Lower bounds from smaller clusters, for charges (+3, +2, −2, −2) of masses (10, 1, 1, 1)

Four point charges move in continuous three-dimensional space, with H = Σ pᵢ²/2mᵢ + Σᵢ<ⱼ qᵢqⱼ/rᵢⱼ and ħ = 1. Particles 1 to 4 have charges +3, +2, −2, −2 and masses 10, 1, 1, 1. E is the bottom of the spectrum, at zero total momentum, with identical particles symmetric in space. Labels such as 13 name groups of particles. Bound E by splitting H.

Bounds are rounded outwards (lower ones down, upper ones up). Gaps, and percentages of them, come from the printed numbers.

If H is split into pieces, E is at least the sum of their ground energies. An attraction −g/r with kinetic energy νk²/2, where the momentum k is conjugate to the separation, has the ground energy −g²/(2ν). An isolated pair has ν = 1/mᵢ + 1/mⱼ:
attracting pairs | g | ν | energy alone
13, 14 | 6 | 1.1 | −16.36
23, 24 | 4 | 2 | −4

Drop the repulsions (12, 34) and divide each particle's kinetic energy equally among its attractions. Rounded down, the pairs get ν₁₃ = ν₁₄ = 0.55; ν₂₃ = ν₂₄ = 1, so E ≥ −½[2 × 36/0.55 + 2 × 16/1] ≥ −81.455. Better, particle 1 gives 0.5 to 13 and 0.5 to 14; 2 gives 0.5 to 23 and 0.5 to 24; 3 gives 0.88 to 13 and 0.12 to 23; 4 gives 0.88 to 14 and 0.12 to 24. Then ν₁₃ = ν₁₄ = 0.93; ν₂₃ = ν₂₄ = 0.62, and E ≥ −½[2 × 36/0.93 + 2 × 16/0.62] ≥ −64.517.

At zero total momentum p₁ can be eliminated, and any combination Σcₙpₙ with cⱼ − cᵢ = 1 (and c₁ = 0) is conjugate to the separation of i and j. A semidefinite program picks
k₁₃ = 0.25p₂ + p₃ + 0.07p₄, ν₁₃ = 0.985
k₁₄ = 0.25p₂ + 0.07p₃ + p₄, ν₁₄ = 0.985
k₂₃ = −0.69p₂ + 0.31p₃ − 0.07p₄, ν₂₃ = 1.02
k₂₄ = −0.69p₂ − 0.07p₃ + 0.31p₄, ν₂₄ = 1.02
To three decimals, Σνk² is 1.094p₂² + 1.093p₃² + 1.093p₄² + 0.189p₂·p₃ + 0.189p₂·p₄ + 0.187p₃·p₄, and twice the kinetic energy is 1.1p₂² + 1.1p₃² + 1.1p₄² + 0.2p₂·p₃ + 0.2p₂·p₄ + 0.2p₃·p₄. Unrounded, the latter minus the former is positive semidefinite. So E ≥ −½[2 × 36/0.985 + 2 × 16/1.02] ≥ −52.235.

A triple can also keep part of a repulsion. Each takes a positive part of the kinetic form, which fixes its three ν (rounded here, with their shares of the isolated values; the rest of each is spent in triples that lack that pair). Its energy is at least inf (hφ)/φ for its Hamiltonian h and any φ > 0 (Barta). Here log φ is a polynomial of 255 terms in compactified distances, and Bernstein expansions verify the infimum. With optimized shares:
134: potential −3.96/r₁₃ − 3.96/r₁₄ + 4/r₃₄, with ν₁₃ = 0.6481 (59%), ν₁₄ = 0.6481 (59%), ν₃₄ = 0.9405 (47%). Its pair 13 alone would have −12.10, and the triple is above −12.6717.
123 (and likewise 124): potential −2.04/r₁₃ − 4/r₂₃ + 3/r₁₂, with ν₁₃ = 0.4467 (41%), ν₂₃ = 1.3959 (70%), ν₁₂ = 0.4304 (39%). Its pair 23 alone would have −5.731, and the triple is above −5.7680.
No attraction goes to 234. So E ≥ −12.6717 − 2 × 5.7680 ≥ −24.208.

From above, 200 correlated Gaussians give E ≤ −22.819, in ball arithmetic. Relative to that energy:
pieces | E ≥ | gap | seconds
pairs, equal shares | −81.455 | 257% | –
pairs, tuned shares | −64.517 | 183% | –
pairs, mixed momenta | −52.235 | 129% | 0.03
triples | −24.208 | 6.1% | 45
Thus −24.208 ≤ E ≤ −22.819, from the row for triples. Triples close 95% of the gap that pairs leave.

The rest is uncertified. The triples' own trial energies add up to −24.031, so up to about 13% of their gap comes from bounding them, and the rest from the splitting. With the repulsions dropped, the best triples would give about −50.6. In the Gaussian state the repulsion is 7.44 (12) and 9.20 (34), or 57% of the pairs' gap of 29.416. Each triple's mean in that state exceeds its bound. The last column is the loss, relative to |E|, of the best splitting without that triple and its copies.
triple | mean | excess, over all copies | loss without it
134 | −12.1138 | 0.5579 | 41%
123 (×2) | −5.3527 | 0.8306 | 60%

The relaxations' optimal ⟨1/r⟩, beside the Gaussian state's:
pairs | coupling | pairs' optimum | triples' optimum | Gaussians
12 | +6 | dropped | 1.3 | 1.24
13, 14 | −6 | 6.09 | 4.1 | 4.28
23, 24 | −4 | 3.92 | 1.8 | 1.37
34 | +4 | dropped | 1.8 | 2.30